A particle in a wavy disc with the harmonics 1 and 4

A hard wall follows (1.25ρ cos t, ρ sin t), with ρ = 1 + 0.4 cos t + 0.1 cos 4t. Bound the lowest eigenvalue λ of the continuum −∇² inside.

Bounds, including those on the sums u and v, are rounded outwards (lower ones down, upper ones up). Percentages come from the printed bounds.

The area is 1.35625π, so Faber–Krahn gives λ ≥ 4.264. In polar coordinates, these two sums solve −∇²ψ = k²ψ exactly, for k = 2.08 and 2.17:

u = J₀(2.08r) + 0.95 J₁(2.08r) cos θ + 0.35 J₂(2.08r) cos 2θ − 0.1 J₃(2.08r) cos 3θ + 3 J₄(2.08r) cos 4θ − 7 J₅(2.08r) cos 5θ + 19 J₆(2.08r) cos 6θ − 33 J₇(2.08r) cos 7θ
v = J₀(2.17r) + 1.2 J₁(2.17r) cos θ + 0.28 J₂(2.17r) cos 2θ + 0.15 J₃(2.17r) cos 3θ + 2 J₄(2.17r) cos 4θ − 3.5 J₅(2.17r) cos 5θ + 9.1 J₆(2.17r) cos 6θ − 18 J₇(2.17r) cos 7θ

Along the part of the wall that symmetry doesn't repeat, with each term rounded to three decimals and left out if that gives zero:

t | r, θ | u on the wall | v on the wall
0° | 1.875, 0.0° | −0.402 − 0.026 + 0.136 − 0.043 + 0.798 − 0.845 + 0.826 − 0.431 = 0.013 | −0.392 − 0.110 + 0.097 + 0.065 + 0.583 − 0.491 + 0.484 − 0.302 = −0.066
15° | 1.774, 12.1° | −0.399 + 0.054 + 0.137 − 0.033 + 0.465 − 0.339 + 0.188 − 0.028 = 0.045 | −0.403 − 0.008 + 0.102 + 0.051 + 0.343 − 0.198 + 0.111 − 0.020 = −0.022
30° | 1.546, 24.8° | −0.324 + 0.220 + 0.110 − 0.009 − 0.077 + 0.224 − 0.267 + 0.130 = 0.007 | −0.356 + 0.216 + 0.086 + 0.015 − 0.058 + 0.133 − 0.159 + 0.093 = −0.030
45° | 1.339, 38.7° | −0.179 + 0.308 + 0.037 + 0.012 − 0.284 + 0.213 − 0.089 − 0.001 = 0.017 | −0.226 + 0.350 + 0.030 − 0.019 − 0.216 + 0.128 − 0.054 = −0.007
60° | 1.228, 54.2° | −0.075 + 0.269 − 0.050 + 0.022 − 0.191 − 0.002 + 0.074 − 0.028 = 0.019 | −0.127 + 0.317 − 0.041 − 0.035 − 0.146 − 0.001 + 0.045 − 0.020 = −0.008
75° | 1.175, 71.5° | −0.020 + 0.154 − 0.122 + 0.017 + 0.056 − 0.123 + 0.025 + 0.017 = 0.004 | −0.073 + 0.185 − 0.101 − 0.028 + 0.043 − 0.074 + 0.015 + 0.012 = −0.021
90° | 1.100, 90.0° | 0.062 − 0.144 + 0.164 − 0.049 = 0.033 | 0.009 − 0.120 + 0.126 − 0.030 = −0.015
105° | 0.964, 108.5° | 0.221 − 0.174 − 0.099 − 0.011 + 0.028 + 0.050 + 0.008 − 0.005 = 0.018 | 0.171 − 0.217 − 0.083 + 0.018 + 0.022 + 0.030 + 0.005 − 0.003 = −0.057
120° | 0.801, 125.8° | 0.418 − 0.320 − 0.030 − 0.008 − 0.042 + 0.007 + 0.002 = 0.027 | 0.376 − 0.407 − 0.026 + 0.013 − 0.033 + 0.004 + 0.001 = −0.072
135° | 0.699, 141.3° | 0.538 − 0.409 + 0.017 − 0.002 − 0.028 − 0.011 − 0.002 = 0.103 | 0.503 − 0.525 + 0.015 + 0.004 − 0.022 − 0.006 − 0.001 = −0.032
150° | 0.720, 155.2° | 0.513 − 0.481 + 0.052 + 0.002 − 0.006 − 0.007 − 0.004 − 0.001 = 0.068 | 0.477 − 0.616 + 0.045 − 0.003 − 0.004 − 0.004 − 0.002 − 0.001 = −0.108
165° | 0.819, 167.9° | 0.395 − 0.537 + 0.090 + 0.007 + 0.038 + 0.011 + 0.003 = 0.007 | 0.353 − 0.682 + 0.077 − 0.012 + 0.029 + 0.007 + 0.002 = −0.226
180° | 0.875, 180.0° | 0.328 − 0.553 + 0.109 + 0.010 + 0.072 + 0.032 + 0.013 + 0.003 = 0.014 | 0.283 − 0.697 + 0.092 − 0.017 + 0.056 + 0.019 + 0.008 + 0.002 = −0.254

A fine grid with a bound on the second derivative proves u ≥ 0.0018 and v ≤ −0.0019 on the whole wall. As v(0) = 1, a nodal domain of v lies inside, so λ ≤ 2.17² = 4.7089. If u were negative somewhere inside, that nodal domain would have the level 2.08², and so by Faber–Krahn an area of at least 1.336π. For r ≤ 0.15, |Jₘ(x)| ≤ (x/2)ᵐ/m! gives u ≥ J₀(0.312) − 0.153 > 0. The remaining area 1.33375π is too small. So u is positive, and by Barta λ ≥ 2.08² = 4.3264. Linear programs for the coefficients, which must leave a margin for the gaps in the grid, give:

highest order | lower | upper | gap/upper | time
0 | 1.64 | none found | – | 0.1 s
1 | 2.74 | 5.51 | 50% | 0.3 s
2 | 3.46 | 5.42 | 36% | 0.4 s
4 | 4.16 | 4.70 | 11% | 0.6 s
7 | 4.35 | 4.62 | 5.8% | 0.9 s
11 | 4.42 | 4.55 | 2.9% | 1.2 s
17 | 4.43 | 4.55 | 2.6% | 1.7 s

The best lower bound, 4.43, beats Faber–Krahn by 3.9%.